The Hartree–Fock weight in quartet CoO, from energy moments

CoO has a bond of 1.62 Å, with z pointing from Co to O. Ĥ is the Coulomb Hamiltonian of 15 electrons (20 more are frozen) in 10 orbitals: 7σ² 1δ³ 8σ² 3π⁴ 9σ² 4π² of Hartree–Fock (ROHF) in def2-TZVP, and the virtual combination closest to the MINAO space. Its rounded integrals define a finite-basis problem, not the continuum one. Energies are in mEh, with totals counted from E(ROHF) = −1456.151 Eh. The spin-averaged Fock levels are 7σ −1137 (89% on O), 1δ −659/−224, 8σ −638 (86% on Co), 3π −415 (92% on O), 9σ −341 (65% on O), 4π −203 (94% on Co) and 10σ 84 (69% on Co). Percentages are uncertified weights of orbitals on atoms and, below, of vectors in excitations i → a of the ROHF determinant (only the largest are listed).

ψ is the lowest of 432 ⁴A₁ states (in C₂v), with energy E₀. Bound w = |⟨Φ|ψ⟩|², for the ROHF determinant Φ, from its Lanczos coefficients a_k (diagonal) and b_k, which encode its energy moments, and a sharp floor under the second level. Bounds are rounded outwards. Widths are taken from the printed bounds; other table entries, intermediate steps and diagnostics use unrounded values.

As exceptions, (V/D)², the share of the variance and the share of the slack come from the printed numbers.

The second ⁴A₁ level (47% 8σ 3π → 4π 10σ), rounded down, is β = 23. A verified Cholesky factorization of Ĥ − β plus a rank-one term proves that only ψ lies below it (this step needs the whole matrix, and is not timed below). So w is Φ's whole weight below 23. These are the heaviest excitations in ψ, each with the norm V and mean energy D of its part of ĤΦ, and the first-order weight (V/D)² (all uncertified):
excitation | coupling V | energy D | (V/D)² | weight in ψ
8σ 3π → 4π 10σ | 79 | 445 | 0.032 | 0.11
3π → 4π | 5 | 352 | 0.00020 | 0.049
9σ² → 10σ² | 94 | 380 | 0.061 | 0.033
8σ → 10σ | 20 | 374 | 0.0029 | 0.024
8σ 3π 9σ → 4π 10σ² | 0 | – | 0 | 0.011

Their V² make up 47% of the variance, b₁² = 180.68². With a₁ = 0, Cantelli's inequality gives w ≥ 23²/(23² + 180.68²) ≈ 0.015. Next, a₂ = 1040.04, so the Ritz values are 520.02 ∓ √(520.02² + 180.68²) = −30.49 and 1070.53. As E₀ is below the first, averaging (Ĥ − 1070.53)² in Φ gives w ≤ (180.68² + 1070.53²)/1101.02² ≈ 0.973 (Gauss). For the other side, the pivots of the Lanczos matrix minus β start from d₁ = −23, with d₂ = 1040.04 − 23 + 180.68²/23 = 2436.4. Closing the chain with a* = β + b₂²/d₂ = 23 + 726.27²/2436.4 = 239.5 makes β an eigenvalue, with the levels −228.9, 23 and 1485.4 (Gauss–Radau) and the lowest eigenvector (1, −1.2666, 1.9641). No spectrum with these moments has less weight below β (Chebyshev–Markov–Stieltjes), so w ≥ 1/(1 + 1.2666² + 1.9641²) ≈ 0.154.

Repeating this for 10 steps (1 ms to find a_k and b_k), the lowest levels also enclose E₀ (Lehmann, Ritz). The last column uses the uncertified w = 0.7457:
k | a_k | b_k | d_k | a* | E₀ ≥ | E₀ ≤ | w ≥ | w ≤ | width/(1 − w)
1 | 0 | 181 | −23 | −1396 | −1419.4 | 0 | 0.015 | 1 | 3.9
2 | 1040 | 726 | 2436 | 239 | −228.9 | −30.4 | 0.154 | 0.973 | 3.2
3 | 1567 | 950 | 1327 | 703 | −120.9 | −43.2 | 0.331 | 0.936 | 2.4
4 | 2249 | 1178 | 1546 | 921 | −85.8 | −49.5 | 0.495 | 0.904 | 1.6
5 | 2352 | 1518 | 1431 | 1633 | −75.5 | −53.3 | 0.576 | 0.878 | 1.2
6 | 2832 | 980 | 1199 | 823 | −69.0 | −57.3 | 0.646 | 0.839 | 0.76
7 | 1662 | 829 | 839 | 843 | −66.2 | −59.9 | 0.685 | 0.806 | 0.48
8 | 2226 | 1502 | 1383 | 1653 | −64.9 | −60.9 | 0.706 | 0.791 | 0.33
9 | 2352 | 737 | 699 | 799 | −64.3 | −62.2 | 0.718 | 0.766 | 0.19
10 | 2225 | 1014 | 1426 | 744 | −63.64 | −62.65 | 0.730 | 0.758 | 0.11

At k = 3, 69% of the slack is in the lower bound, whose spectrum puts 0.64 at 23. The true second level has no weight, and the heaviest excited levels have 0.046 at 28 (47% 9σ → 10σ), 0.037 at 45 (36% 8σ 3π → 4π 10σ) and 0.057 at 76 (29% 9σ → 10σ), uncertified. Lowering β to −20 or −46 would leave w ≥ 0.036 or 0. Knowing E₀ = −63.11 would give Eckart's w ≥ 23/86.11 ≈ 0.267, and Gordon's w ≤ 1/(1 + (63.11/180.68)²) ≈ 0.892, and then [0.570, 0.833] at k = 2, [0.664, 0.802] at k = 3 and [0.701, 0.777] at k = 4.

Varying Co–O, with new orbitals each time:
Co–O | b₁ | a₂ | b₂ | β | w ≥ (Cantelli) | w at k = 2 | w later | heaviest excitation
1.40 Å | 243 | 1266 | 768 | 56 | 0.050 | [0.324, 0.967] | [0.8099, 0.8148] at k = 10 | 6.5% 8σ 3π → 4π 10σ
1.62 Å | 181 | 1040 | 726 | 23 | 0.015 | [0.154, 0.973] | [0.7441, 0.7475] at k = 14 | 11% 8σ 3π → 4π 10σ
1.80 Å | 178 | 869 | 666 | −12 | none | [0.017, 0.963] | [0.7253, 0.7291] at k = 17 | 12% 8σ 3π → 4π 10σ
1.90 Å | 181 | 829 | 642 | −26 | none | [0.001, 0.959] | [0.7254, 0.7303] at k = 18 | 11% 8σ 3π → 4π 10σ

So w falls at each step up to 1.80 Å.